The mean square charge of P in phosphonium from density matrices under an energy cap

Phosphonium, PH₄⁺, is a regular tetrahedron with twofold axes x, y and z. It has P–H = 1.41 Å. Ĥ is the Coulomb Hamiltonian of 8 electrons (10 more are frozen) in 8 orbitals: 3a₁² 2t₂⁶ of Hartree–Fock (RHF) in cc-pVDZ, and the 4 virtual combinations closest to the STO-3G space. Its rounded integrals define a finite-basis problem, not the continuum one. Energies are in mEh, with totals counted from E(RHF) = −342.785 Eh. The Fock levels are 3a₁ −1173 (63% on P), 2t₂ −831 (54% on H), 4a₁ 120 (63% on H) and 3t₂ 168 (54% on P). Percentages are uncertified weights of orbitals on sets of like atoms and, below, of vectors in excitations i → a of the RHF determinant (only the largest are listed).

ψ is the lowest of 468 ¹A states (in D₂), and A is the mean square charge of P, (n − 5)², where n counts the electrons in its valence atomic orbitals. Operators are projected on these states. Atomic orbitals are the valence STO-3G functions, projected on the active orbitals and Löwdin-orthogonalized. Enclose ⟨A⟩ in ψ by semidefinite programs over the 316 elements of the one- and two-electron density matrices, given the electron number N, the spin S and an upper bound U on the energy. Bounds are rounded outwards. Widths are taken from the printed bounds; other table entries, intermediate steps and diagnostics use unrounded values.

On the ¹A states, verified factorizations give A₋ = 0 ≤ A ≤ A₊ = 25. Every state has ⟨O†O⟩ ≥ 0 for O ~ aa (D), a†a† (Q) and a†a (G), and ⟨O†O + OO†⟩ ≥ 0 for aaa (T1) and a†aa (T2). For O ~ a†a that keep its spin and spatial symmetry, the eigenstate ψ also obeys 4 Brillouin equations ⟨[Ĥ, O]⟩ = 0 (B) and, being the lowest, stability, ⟨[O†, [Ĥ, O]]⟩ ≥ 0 (St). So ⟨A⟩ lies between the extremes of A over all density matrices that pass these tests and have ⟨Ĥ⟩ ≤ U; no gap is needed. With U = −60.39, from full CI, verified dual solutions give these intervals, whose widths are in units of 0.502, the distance from RHF's 2.873 to the uncertified true 2.371:
conditions | largest block | seconds | energy ≥ | ⟨A⟩ | width
D and occupations ≤ 2 | 12 | 0.094 | −1762 | [−11.1, 21.2] | 64
DQ | 12 | 0.11 | −165 | [−5.4, 4.4] | 20
DQG | 16 | 0.24 | −78 | [1.6, 3.2] | 3.2
DQG + B | 16 | 0.24 | −78 | [1.94, 2.79] | 1.7
DQG + T1 + T2 | 128 | 5.7 | −60.55 | [2.29, 2.45] | 0.32
DQG + T1 + T2 + B | 128 | 5.7 | −60.55 | [2.331, 2.408] | 0.15

B removes 47% of the DQG width. It cannot raise the energy bound, since the relaxed set is closed under orbital rotations. T1 and T2 take the distance from that bound to U from 17.61 to 0.16, for which a square-root law predicts a width of 1.6×√(0.16/17.61) ≈ 0.15; it is 0.16. Keeping occupations between 0 and 2, DQG + B gives [1.92, 2.82] without D, [1.89, 2.84] without Q and [−5.3, 4.1] without G.

On states of this N and S, with the squares O†O sorted by O's spin, the DQG certificates read, with rounded multipliers, A − 1.6 ⪰ 0.0168(U − Ĥ) + squares, whose mean in ψ includes 69% from singlet G, 10% from singlet Q and 8.9% from singlet D; and 3.2 − A ⪰ 0.0291(U − Ĥ) + squares, whose mean in ψ includes 36% from singlet G, 22% from triplet G and 18% from singlet Q. DQG's extreme one-electron density matrices (uncertified) differ most in:
element | at the minimum | in ψ | at the maximum
2t₂–3t₂ | −0.065 | 0.001 | 0.078
3a₁–4a₁ | −0.076 | 0.001 | 0.052
3t₂ (one orbital) | 0.041 | 0.021 | 0.025
2t₂ (one orbital) | 1.959 | 1.975 | 1.975
The minimum has |⟨[Ĥ, O]⟩| = 170 for the rotation of 3a₁ into 4a₁, and a violated doublet T2 condition, led by a†(3a₁) a(3a₁) a(4a₁). The maximum has |⟨[Ĥ, O]⟩| = 180 for the rotation of 3a₁ into 4a₁, and a violated doublet T2 condition, led by a†(2t₂) a(3a₁) a(3t₂).

Looser caps give these intervals, beside the extremes over genuine states under the same cap:
cap U | all ¹A states (uncertified) | DQG | DQG + B | DQG + B + St
none | – | [A₋, A₊] | [A₋, 18.1] | [0.0, 12.1]
0 (RHF) | [1.2, 4.2] | [1.0, 4.4] | [1.6, 3.5] | [1.6, 3.5]
−58.2 (CISD) | [2.11, 2.66] | [1.5, 3.3] | [1.92, 2.82] | [1.92, 2.82]
−60.39 (full CI) | [2.351, 2.391] | [1.6, 3.2] | [1.94, 2.79] | [1.94, 2.79]

Under the RHF cap, DQG + B gives a narrower interval than perfect knowledge of which density matrices belong to states would. With no cap, B and St leave 48% of DQG's interval, and B alone 72%. The RHF value, 2.87303, is first excluded by DQG + B, and DQG + T1 + T2 + B proves that correlation in this space lowers ⟨A⟩ by 0.465 to 0.543.